Cluster expansion of a lattice gas on the close-packed bilayer: how to share the energy among clusters

The infinite close-packed bilayer consists of the integer points (x, y, z) with z = 0 or 1 and x − y ≡ z mod 3, with metric R² = x² + xy + y² + 2z². Each site has an occupation n = 0 or 1, and H = Σ V nᵢnⱼ + Σ W nᵢnⱼnₖ − Σ μ nᵢ, counting each pair once, with couplings labelled by symmetry class. W₁ acts on every image of the equilateral triangle (0,0,0), (1,1,0), (−1,2,0) (1 per site). W₂ acts on every image of the equilateral triangle (0,0,0), (1,1,0), (1,0,1) (3 per site).

class | R² | example | pairs per site
1 | 3 | (0,0,0) to (1,1,0), Δz = 0 | 3
1′ | 3 | (0,0,0) to (1,0,1), Δz = ±1 | 3/2
2 | 6 | (0,0,0) to (0,2,1) | 3/2

Bound the ground-state energy per site, E₀, for (V₁, V₁′, V₂, W₁, W₂, μ) = (5, 1, 1, 3, 1, 6), (4, 4, −1, −1, −1, 15) and (4, 2, 1, 2, −1, 24).

With spatial averages θ = ⟨n⟩, P = ⟨nᵢnⱼ⟩ and T = ⟨nᵢnⱼnₖ⟩, the energy per site is E = 3V₁P₁ + (3/2)V₁′P₁′ + (3/2)V₂P₂ + W₁T₁ + 3W₂T₂ − μθ. If a cluster's energy ε averages to E over its symmetry images, then E₀ ≥ min ε. Equal shares divide each coefficient by the number of such terms in the cluster. Optimized shares, from a linear program, move weight between terms that are congruent under the lattice's symmetries. Consistent marginals also allow differences of congruent products that are not in H, which average to zero too. Every bound is checked exactly on all states. The clusters need not be nested, and a site's letter also stands for its value.

sites | cluster | terms in θ, P₁, P₁′, P₂, T₁, T₂ | states up to symmetry
6 | a (0,0,0), b (1,1,0), c (−1,2,0), d (1,0,1), e (−1,1,1), f (0,2,1) | 6, 6, 6, 3, 2, 6 | 13
7 | a (1,−2,0), b (2,−1,0), c (0,0,0), d (3,0,0), e (1,1,0), f (−1,2,0), g (1,0,1) | 7, 9, 3, 3, 3, 3 | 40
8 | a (2,−1,0), b (0,0,0), c (3,0,0), d (1,1,0), e (0,−1,1), f (−2,0,1), g (1,0,1), k (−1,1,1) | 8, 10, 5, 4, 2, 6 | 88
10 | a (2,−1,0), b (0,0,0), c (3,0,0), d (1,1,0), e (−1,2,0), f (2,2,0), g (0,3,0), k (1,0,1), l (2,1,1), m (0,2,1) | 10, 15, 9, 6, 3, 12 | 208
12 | a (2,−1,0), b (0,0,0), c (−2,1,0), d (1,1,0), e (−1,2,0), f (0,3,0), g (0,−1,1), k (1,0,1), l (−1,1,1), m (2,1,1), o (0,2,1), p (−2,3,1) | 12, 18, 12, 9, 2, 18 | 430

The 7-site cluster can be checked by hand. The table below lists its states up to symmetry, with their sums of the terms in θ, P₁, P₁′, P₂, T₁, T₂, and their energies.
For (5, 1, 1, 3, 1, 6), equal shares for (θ, P₁, P₁′, P₂, T₁, T₂) are (−6/7, 5/3, 1/2, 1/2, 1, 1), which gives ε₁ ≥ −18/7. Adding −(1/7)g + (19/63)(a + d + f) − (16/63)(b + c + e), which averages to 0, gives ε₁′ ≥ −5/3.
For (4, 4, −1, −1, −1, 15), equal shares are (−15/7, 4/3, 2, −1/2, −1/3, −1), which gives ε₂ ≥ −141/14. Adding (57/56)g + (71/56)(a + d + f) − (45/28)(b + c + e) − (11/24)(ab + ac + bd + cf + de + ef) + (11/12)(bc + be + ce), which averages to 0, gives ε₂′ ≥ −21/4.
For (4, 2, 1, 2, −1, 24), equal shares are (−24/7, 4/3, 1, 1/2, 2/3, −1), which gives ε₃ ≥ −171/14. Adding (10/7)g + (34/63)(a + d + f) − (64/63)(b + c + e) − (1/9)(ab + ac + bd + cf + de + ef) + (2/9)(bc + be + ce), which averages to 0, gives ε₃′ ≥ −32/3.

abcdefg | sums of its terms | 42ε₁ | 18ε₁′ | 42ε₂ | 24ε₂′ | 42ε₃ | 18ε₃′
0000000 | 0, 0, 0, 0, 0, 0 | 0 | 0 | 0 | 0 | 0 | 0
0000001 | 1, 0, 0, 0, 0, 0 | −36 | −18 | −90 | −27 | −144 | −36
0000010 | 1, 0, 0, 0, 0, 0 | −36 | −10 | −90 | −21 | −144 | −52
0000011 | 2, 0, 0, 1, 0, 0 | −51 | −19 | −201 | −60 | −267 | −79
0000100 | 1, 0, 0, 0, 0, 0 | −36 | −20 | −90 | −90 | −144 | −80
0000101 | 2, 0, 1, 0, 0, 0 | −51 | −29 | −96 | −69 | −246 | −98
0000110 | 2, 1, 0, 0, 0, 0 | −2 | 0 | −124 | −90 | −232 | −110
0000111 | 3, 1, 1, 1, 0, 0 | 4 | 0 | −151 | −81 | −313 | −119
0001010 | 2, 0, 0, 0, 0, 0 | −72 | −20 | −180 | −42 | −288 | −104
0001011 | 3, 0, 0, 2, 0, 0 | −66 | −20 | −312 | −93 | −390 | −122
0001110 | 3, 2, 0, 0, 0, 0 | 32 | 20 | −158 | −90 | −320 | −140
0001111 | 4, 2, 1, 2, 0, 0 | 59 | 29 | −206 | −93 | −380 | −140
0010100 | 2, 1, 0, 0, 0, 0 | −2 | −10 | −124 | −126 | −232 | −132
0010101 | 3, 1, 2, 0, 0, 1 | 46 | 8 | −88 | −81 | −334 | −150
0010110 | 3, 3, 0, 0, 1, 0 | 144 | 58 | −116 | −113 | −236 | −128
0010111 | 4, 3, 2, 1, 1, 1 | 213 | 85 | −101 | −80 | −317 | −137
0011000 | 2, 0, 0, 0, 0, 0 | −72 | −30 | −180 | −111 | −288 | −132
0011001 | 3, 0, 1, 1, 0, 0 | −66 | −30 | −207 | −102 | −369 | −141
0011010 | 3, 1, 0, 0, 0, 0 | −38 | −10 | −214 | −111 | −376 | −162
0011011 | 4, 1, 1, 2, 0, 0 | −11 | −1 | −262 | −114 | −436 | −162
0011100 | 3, 2, 0, 0, 0, 0 | 32 | 10 | −158 | −126 | −320 | −162
0011101 | 4, 2, 2, 1, 0, 1 | 101 | 37 | −143 | −93 | −401 | −171
0011110 | 4, 4, 0, 0, 1, 0 | 178 | 78 | −150 | −113 | −324 | −158
0011111 | 5, 4, 2, 2, 1, 1 | 268 | 114 | −156 | −92 | −384 | −158
0110100 | 3, 3, 0, 0, 0, 0 | 102 | 30 | −102 | −108 | −264 | −156
0110101 | 4, 3, 3, 0, 0, 3 | 255 | 93 | −66 | −63 | −408 | −192
0110110 | 4, 5, 0, 0, 1, 0 | 248 | 98 | −94 | −95 | −268 | −152
0110111 | 5, 5, 3, 1, 1, 3 | 422 | 170 | −79 | −62 | −391 | −179
0111010 | 4, 3, 0, 0, 0, 0 | 66 | 30 | −192 | −126 | −408 | −192
0111011 | 5, 3, 2, 2, 0, 1 | 156 | 66 | −198 | −105 | −468 | −192
0111110 | 5, 7, 0, 0, 2, 0 | 394 | 166 | −86 | −82 | −272 | −148
0111111 | 6, 7, 3, 2, 2, 3 | 589 | 247 | −92 | −61 | −374 | −166
1001010 | 3, 0, 0, 0, 0, 0 | −108 | −30 | −270 | −63 | −432 | −156
1001011 | 4, 0, 0, 3, 0, 0 | −81 | −21 | −423 | −126 | −513 | −165
1001110 | 4, 2, 0, 0, 0, 0 | −4 | 10 | −248 | −111 | −464 | −192
1001111 | 5, 2, 1, 3, 0, 0 | 44 | 28 | −317 | −126 | −503 | −183
1011110 | 5, 5, 0, 0, 1, 0 | 212 | 98 | −184 | −113 | −412 | −188
1011111 | 6, 5, 2, 3, 1, 1 | 323 | 143 | −211 | −104 | −451 | −179
1111110 | 6, 9, 0, 0, 3, 0 | 540 | 234 | −78 | −69 | −276 | −144
1111111 | 7, 9, 3, 3, 3, 3 | 756 | 324 | −105 | −60 | −357 | −153

For (5, 1, 1, 3, 1, 6), take particles only where x + y ≡ 0 mod 3 (6-site cell). Its moments (θ, P₁, P₁′, P₂, T₁, T₂) are (1/3, 0, 1/9, 1/9, 0, 0), so E₀ ≤ −5/3. The table gives a lowest state of each cluster under equal shares, and its lower bounds. Gaps, in brackets, are relative to the ordering energy (a uniformly random configuration’s energy minus this one’s), 9/4 + 5/3 = 47/12. Consistent marginals gain nothing over optimized shares on these clusters. An entry “same” repeats the bound to its left.

sites | lowest state | equal | optimized
6 | 001001 | −7/4 (2.1%) | same
7 | 1001010 | −18/7 (23%) | −5/3
8 | 00010110 | −39/20 (7.2%) | −5/3
10 | 0110001001 | −119/60 (8.1%) | −5/3
12 | 001100100101 | −49/24 (9.6%) | −5/3

So E₀ = −5/3. On 7 sites equal shares pick 1001010, which, averaged over the cluster's symmetries, gives ⟨a⟩ = 1 but ⟨g⟩ = 0, although these are congruent.

For (4, 4, −1, −1, −1, 15), take particles only where x + y ≡ 0 mod 2 (4-site cell). Its moments are (1/2, 1/6, 1/6, 1/2, 0, 0), so E₀ ≤ −21/4. Gaps, in brackets, are relative to the ordering energy, −31/8 + 21/4 = 11/8. Consistent marginals gain nothing over optimized shares on these clusters.

sites | lowest state | equal | optimized
6 | 001100 | −11/2 (18%) | same
7 | 1001011 | −141/14 (351%) | −21/4
8 | 01100110 | −141/20 (131%) | −21/4
10 | 0110110101 | −94/15 (74%) | −21/4
12 | 101001100101 | −17/2 (236%) | −21/4

So E₀ = −21/4. On 7 sites equal shares pick 1001011, which gives ⟨b⟩ = 0 but ⟨g⟩ = 1.

For (4, 2, 1, 2, −1, 24), take vacancies only where x ≡ 0 mod 3 (6-site cell). Its moments are (2/3, 1/3, 4/9, 4/9, 0, 2/9), so E₀ ≤ −32/3. Gaps, in brackets, are relative to the ordering energy, −8 + 32/3 = 8/3. Consistent marginals gain nothing over optimized shares on these clusters.

sites | lowest state | equal | optimized
6 | 011011 | −11 (13%) | same
7 | 1001011 | −171/14 (58%) | −32/3
8 | 01111110 | −233/20 (37%) | −32/3
10 | 1110111011 | −353/30 (41%) | −32/3
12 | 101011100111 | −143/12 (47%) | −32/3

So E₀ = −32/3.

The linear programs for the two largest clusters took 0.1 s on 10 sites and 0.2 s on 12 sites.